Classical Heisenberg spins on the body-centred tetragonal lattice, with J₁, J₂, J₃, J₅ and J₆

The infinite body-centred tetragonal lattice consists of the integer points (x, y, z) with all three coordinates even or all odd, with metric R² = x² + y² + 3z². Each site has a classical unit vector S in three dimensions, and H = Σ J Sᵢ·Sⱼ, counting each pair once, with couplings labelled by symmetry class.

class | R² | example | pairs per site
1 | 4 | (0,0,0) to (2,0,0) | 2
2 | 5 | (0,0,0) to (1,1,1) | 4
3 | 8 | (0,0,0) to (2,2,0) | 2
5 | 13 | (0,0,0) to (3,1,1) | 8
6 | 16 | (0,0,0) to (2,0,2), Δz = ±2 | 4

Bound the ground-state energy per site, E₀, for (J₁, J₂, J₃, J₅, J₆) = (2, 2, 1, −2, 1), (−4, −2, 3, −2, −2), (−8, 6, 5, −3, 3) and (5, 3, 4, −2, 3).

Decimal bounds are rounded outwards (lower ones down, upper ones up). Gaps come from the printed bounds.

The Luttinger–Tisza method relaxes |S| = 1 on every site to ⟨|S|²⟩ = 1 on average. The energy is then a quadratic form in Fourier modes, so E₀ ≥ min λ(k), where λ is Λ = ½ Σ J e^(ik·r), summed over the separations r. Here k·r = ux + vy + wz.
Λ = J₁(cos 2u + cos 2v) + 4J₂ cos u cos v cos w + 2J₃ cos 2u cos 2v + 4J₅(cos 3u cos v cos w + cos u cos 3v cos w) + 2J₆(cos 2u cos 2w + cos 2v cos 2w)

Symmetric points of the zone give:
k₁ = (0°, 0°, 0°): 2J₁ + 4J₂ + 2J₃ + 8J₅ + 4J₆
k₂ = (90°, 90°, 0°): 2J₃ − 2J₁ − 4J₆
k₃ = (90°, 0°, 90°): −2J₃
k₄ = (0°, 0°, 180°): 2J₁ − 4J₂ + 2J₃ − 8J₅ + 4J₆
k₅ = (90°, 90°, 90°): 2J₃ + 4J₆ − 2J₁

For (2, 2, 1, −2, 1), in terms of each class's mean C = ⟨Sᵢ·Sⱼ⟩, the energy per site is E = 4C₁ + 8C₂ + 2C₃ − 16C₅ + 4C₆ ≥ −34. A squared sum of the spins a, b, c, … of a cluster is never negative, and averaging it over the cluster's symmetry images constrains these means. Brackets give the classes of its pairs. Elaborate squares can do better than simple ones, but are listed only where they match the best bound from λ.
On the tetrahedron a (0,0,0), b (2,0,0), c (1,−1,1), d (1,1,1) [ab, cd in class 1; ac, ad, bc, bd in 2], ⟨|a + b + c + d|²⟩ = 4 + 4C₁ + 8C₂, so L₁ = 1 + C₁ + 2C₂ ≥ 0.
On the 5-site cluster a (0,0,0), b (−1,1,1), c (3,1,1), d (1,3,1), e (2,0,2) [ab, ce in 2; bd, cd in 3; ac, ad, be, de in 5; ae in 6; bc in a further class 6′, with R² = 16], ⟨|2a − b − c − 2d + 2e|²⟩ = 14 − 8C₂ + 8C₃ − 24C₅ + 8C₆ + 2C₆′, so 7 − 4C₂ + 4C₃ − 12C₅ + 4C₆ + C₆′ ≥ 0. On a (0,0,0), b (2,0,0), c (0,2,0), d (2,2,0), e (−1,1,1), f (3,1,1) [ab, ac, bd, cd in 1; ae, bf, ce, df in 2; ad, bc in 3; af, be, cf, de in 5; ef in 6′], ⟨|b + d + f − a − c − e|²⟩ = 6 + 8C₂ − 4C₃ − 8C₅ − 2C₆′, so 3 + 4C₂ − 2C₃ − 4C₅ − C₆′ ≥ 0. Adding these two cancels C₆′ and leaves 10 + 2C₃ − 16C₅ + 4C₆ ≥ 0, or L₂ = 5 + C₃ − 8C₅ + 2C₆ ≥ 0. So E + 14 = 4L₁ + 2L₂ ≥ 0.
In floating point, λ = 2, −6, −2, 18, 2 at the symmetric points. A numerical search suggests the line k = (q, q, 180°). Along it, with t = cos 2q, λ = 18t² + 12t − 12, which is least at t = −1/3, where it is −14. The least found is −14, at k = (54.7°, 54.7°, 180°).
Coplanar spins at azimuth k·r on the site at r, with k = (54.7°, 54.7°, 180°), all at polar angle 90° (as whenever none is given), have C = (−0.33216, −0.33392, 0.11033, 0.55575, −0.33216) and E ≤ −13.9999. So −14 ≤ E₀ ≤ −13.9999. Relative to the size of the upper bound, the gaps were 143% (bonds) and 0.00071% (squares, at the level of rounding). The lower bound used only ⟨|S|²⟩ = 1, so it holds for every mode. The uniform mode has eigenvalue 2, so at magnetization M, E ≥ −14 + 16M², and a field h ≥ 32, which adds −hM, saturates the spins.

For (−4, −2, 3, −2, −2), E = −8C₁ − 8C₂ + 6C₃ − 16C₅ − 8C₆ ≥ −46.
On (2,0,0), (0,2,0), (0,0,2) [ab in 3; ac, bc in 6], ⟨|a + b − 2c|²⟩ = 6 + 2C₃ − 8C₆, so L₃ = 3 + C₃ − 4C₆ ≥ 0.
On (−2,0,0), (0,2,0), (1,1,1) [bc in 2; ab in 3; ac in 5], ⟨|2c − a − b|²⟩ = 6 − 4C₂ + 2C₃ − 4C₅, so L₄ = 3 − 2C₂ + C₃ − 2C₅ ≥ 0. So E + 34 = 2L₃ + 4L₄ + 8(1 − C₁) + 8(1 − C₅) ≥ 0.
Here λ = −34, 22, −6, 14, 6 at the symmetric points. The least found is −34, at k₁.
Collinear spins with k = (0°, 0°, 0°) have C = (1, 1, 1, 1, 1) and E = −34. So E₀ = −34. The gaps were 35% (bonds) and 0 (squares).

For (−8, 6, 5, −3, 3), E = −16C₁ + 24C₂ + 10C₃ − 24C₅ + 12C₆ ≥ −86.
On the tetrahedron a (1,1,−1), b (0,0,0), c (0,2,0), d (3,1,1) [bc in 1; ab, ac in 2; bd, cd in 5; ad in 6], ⟨|a + b + c − d|²⟩ = 4 + 2C₁ + 4C₂ − 4C₅ − 2C₆, so L₅ = 2 + C₁ + 2C₂ − 2C₅ − C₆ ≥ 0.
On the tetrahedron a (0,−2,0), b (−2,0,0), c (0,0,0), d (1,1,1) [ac, bc in 1; cd in 2; ab in 3; ad, bd in 5], ⟨|c + d − a − b|²⟩ = 4 − 4C₁ + 2C₂ + 2C₃ − 4C₅, so L₆ = 2 − 2C₁ + C₂ + C₃ − 2C₅ ≥ 0.
On a (0,0,0), b (1,1,1), c (3,1,1), d (0,2,2) [bc in 1; ab, bd in 2; ac, cd in 5; ad in 6], ⟨|a + b − c + d|²⟩ = 4 − 2C₁ + 4C₂ − 4C₅ + 2C₆, so L₇ = 2 − C₁ + 2C₂ − 2C₅ + C₆ ≥ 0.
On a (2,0,0), b (0,2,0), c (1,1,1), d (3,1,1), e (1,3,1), f (0,0,2) [cd, ce in 1; ac, ad, bc, be, cf in 2; ab, de in 3; ae, bd, df, ef in 5; af, bf in 6], ⟨|a + b + c − d − e + f|²⟩ = 6 − 4C₁ + 2C₂ + 4C₃ − 8C₅ + 4C₆, so L₈ = 3 − 2C₁ + C₂ + 2C₃ − 4C₅ + 2C₆ ≥ 0.
On a (0,0,0), b (2,2,0), c (1,1,1), d (2,0,2), e (0,2,2) [ac, bc, cd, ce in 2; ab, de in 3; ad, ae, bd, be in 6], ⟨|a + b + 2c + d + e|²⟩ = 8 + 16C₂ + 4C₃ + 8C₆, so L₉ = 2 + 4C₂ + C₃ + 2C₆ ≥ 0. So E + 27 = (1/6)L₅ + (13/3)L₆ + (25/6)L₇ + (5/3)L₈ + (7/3)L₉ ≥ 0.
Here λ = 6, 14, −10, 6, 38 at the symmetric points. A numerical search suggests the line k = (q, q, 180°). Along it, with t = cos 2q, λ = 34t² − 4t − 24, which is least at t = 1/17, where it is −410/17. The least found is −24.1176, at k = (43.3°, 43.3°, 180°). A grid of N steps along each reciprocal period misses at most B(2π/N)²/8, where B sums bounds on Λ's second derivatives in those phases. With B = 264, the grids N = 8, 64, 8192 (refined only where needed, in interval arithmetic) have the least λ = −24, −24.0863, −24.1176, and so prove E₀ ≥ −44.4, −24.41, −24.1177, in 0.4 s.
Coplanar spins with k = (43.3°, 43.3°, 180°) have C = (0.059306, −0.529653, 0.003517, 0.466830, 0.059306) and E ≤ −24.1176. So −24.1177 ≤ E₀ ≤ −24.1176. The gaps were 257% (bonds), 12% (squares) and 0.00041% (Luttinger–Tisza, all from the grid and rounding).

For (5, 3, 4, −2, 3), E = 10C₁ + 12C₂ + 8C₃ − 16C₅ + 12C₆ ≥ −58.
On (0,0,0), (0,2,0), (3,1,1) [ab in 1; ac, bc in 5], L₁₀ = ⟨|a + b − c|²⟩ = 3 + 2C₁ − 4C₅ ≥ 0.
On the rhombus a (1,−1,−1), b (0,0,0), c (2,0,0), d (1,1,1) [bc in 1; ab, ac, bd, cd in 2; ad in 6], ⟨|a + b + c + d|²⟩ = 4 + 2C₁ + 8C₂ + 2C₆, so L₁₁ = 2 + C₁ + 4C₂ + C₆ ≥ 0.
On a (2,0,0), b (0,2,0), c (3,1,1), d (1,3,1), e (0,0,2) [ac, bd in 2; ab, cd in 3; ad, bc, ce, de in 5; ae, be in 6], ⟨|a + b − c − d + 2e|²⟩ = 8 − 4C₂ + 4C₃ − 12C₅ + 8C₆, so L₁₂ = 2 − C₂ + C₃ − 3C₅ + 2C₆ ≥ 0.
On a (0,0,0), b (2,0,0), c (0,2,0), d (2,2,0), e (1,1,1) [ab, ac, bd, cd in 1; ae, be, ce, de in 2; ad, bc in 3], L₁₃ = ⟨|a + b + c + d + e|²⟩ = 5 + 8C₁ + 8C₂ + 4C₃ ≥ 0. So E + 20 = (5/11)L₁₀ + (28/11)L₁₁ + (52/11)L₁₂ + (9/11)L₁₃ ≥ 0.
Here λ = 26, −14, −8, 34, 10 at the symmetric points. A numerical search suggests the line k = (2q, q, 0). Along it, with t = cos q, λ = −256t⁷ + 128t⁶ + 320t⁵ − 104t⁴ − 40t³ + 14t² − 28t − 8, which is least at t = 1/2. The least found is −20, at k = (120°, 60°, 0°).
Coplanar spins with k = (120°, 60°, 0°) have C = (−1/2, −1/4, 1/4, 1/2, −1/2) and E = −20. So E₀ = −20. The gaps were 190% (bonds) and 0 (squares).